A stack of four layers of electrons and holes

Fermions with the Coulomb interaction fill parallel planes, each with density 1/(πr_s²) and a neutralizing background in that plane, with no tunnelling. In Hartree units, we bound the ground-state energy per particle, ε, for d = 2, 4 and 10.

Layer | Height z | Charge | r_s | Flavours | Principal masses
1 | 0 | −1 | 4 | 2 | 2
2 | d | −1 | 3 | 2 | 2, 18
3 | 2d | 1 | 3 | 2 | 1
4 | 3d | 1 | 6 | 1 | 1

Bounds on ε are rounded outwards (lower ones down, upper ones up). Gaps and the trial's gain come from the printed numbers.

A layer with ν flavours has kinetic energy at least t = 1/(ν m r_s²), and its Fermi sea has the exchange energy −8/(3π√ν r_s), with m the masses' geometric mean and exchange reduced by the ellipse. From above, each layer is independently a sea, a polarized sea or a crystal (a polarized determinant of Gaussians on a triangular lattice). Let x be its share of the particles.

Layer | Share x | t | Exchange | Best state | Kinetic | Potential
1 | 9/45 | 0.01562 | −0.150 | crystal | 0.0449 | −0.2358
2 | 16/45 | 0.00926 | −0.186 | crystal | 0.0534 | −0.3247
3 | 16/45 | 0.05556 | −0.200 | polarized | 0.1111 | −0.2829
4 | 4/45 | 0.02778 | −0.141 | crystal | 0.0352 | −0.1530
So Σxt = 0.0286 and ε ≤ −0.206.

From below (Onsager, Lieb–Narnhofer), smear each charge of layer i, and its background, over a ball of radius Rᵢ, and let zᵢⱼ be the layers' distances. By Newton's theorem that can only lower repulsion, and leaves attraction alone if Rᵢ + Rⱼ ≤ zᵢⱼ. The smeared energy is positive, once the self-energies 3x/(5R) are added. A sheet's potential is −2πn|z|, so unsmearing the backgrounds costs xᵢ⟨|zᵢⱼ + h − h′| − zᵢⱼ⟩/r_s,j² for each ordered pair of layers, h and h′ being heights in their balls. Within a layer that's 18xR/(35r_s²). For hollow shells 3/5 and 18/35 become 1/2 and 2/3.

d = 2 | 1 | 2 | 3 | 4
R | 3 | 1 | 1 | 3
R/r_s | 0.75 | 0.33 | 0.33 | 0.50
self-energy | 0.0400 | 0.2133 | 0.2133 | 0.0178
own background | 0.0193 | 0.0203 | 0.0203 | 0.0038
Opposite charges about touch for 1–3 (3 + 1 ≤ 4), 2–3 (1 + 1 ≤ 2), 1–4 (3 + 3 ≤ 6) and 2–4 (1 + 3 ≤ 4). The overlap 1–2 (3 + 1 > 2) costs 0.0035 and 3–4 (1 + 3 > 2) costs 0.0015. So ε ≥ 0.0286 − 0.4844 − 0.0637 − 0.0050, which certifies −0.525.

d = 4 | 1 | 2 | 3 | 4
R | 3.98 | 2 | 2 | 4.73
R/r_s | 1.0 | 0.67 | 0.67 | 0.79
self-energy | 0.0302 | 0.1067 | 0.1067 | 0.0113
own background | 0.0256 | 0.0406 | 0.0406 | 0.0060
Opposite charges about touch for 2–3 (2 + 2 ≤ 4). The overlap 3–4 (2 + 4.73 > 4) costs 0.0009 and 1–2 (3.98 + 2 > 4) costs 0.0006. So ε ≥ 0.0286 − 0.2549 − 0.1128 − 0.0015, which certifies −0.341.

d = 10 | 1 | 2 | 3 | 4
R | 4.3 | 3.2 | 3.2 | 6.5
R/r_s | 1.1 | 1.1 | 1.1 | 1.1
self-energy | 0.0279 | 0.0667 | 0.0667 | 0.0082
own background | 0.0276 | 0.0650 | 0.0650 | 0.0083
No two layers' balls overlap. So ε ≥ 0.0286 − 0.1695 − 0.1659, which certifies −0.307.

ε ≥ | d = 2 | d = 4 | d = 10
equal shells | −0.535 (R = 1) | −0.347 (R = 2) | −0.326 (R = 2.8)
unequal shells | −0.470 | −0.333 | −0.320
unequal balls | −0.525 | −0.341 | −0.307
best gap/0.235, the trial's gain over Σxt | 112% | 54% | 43%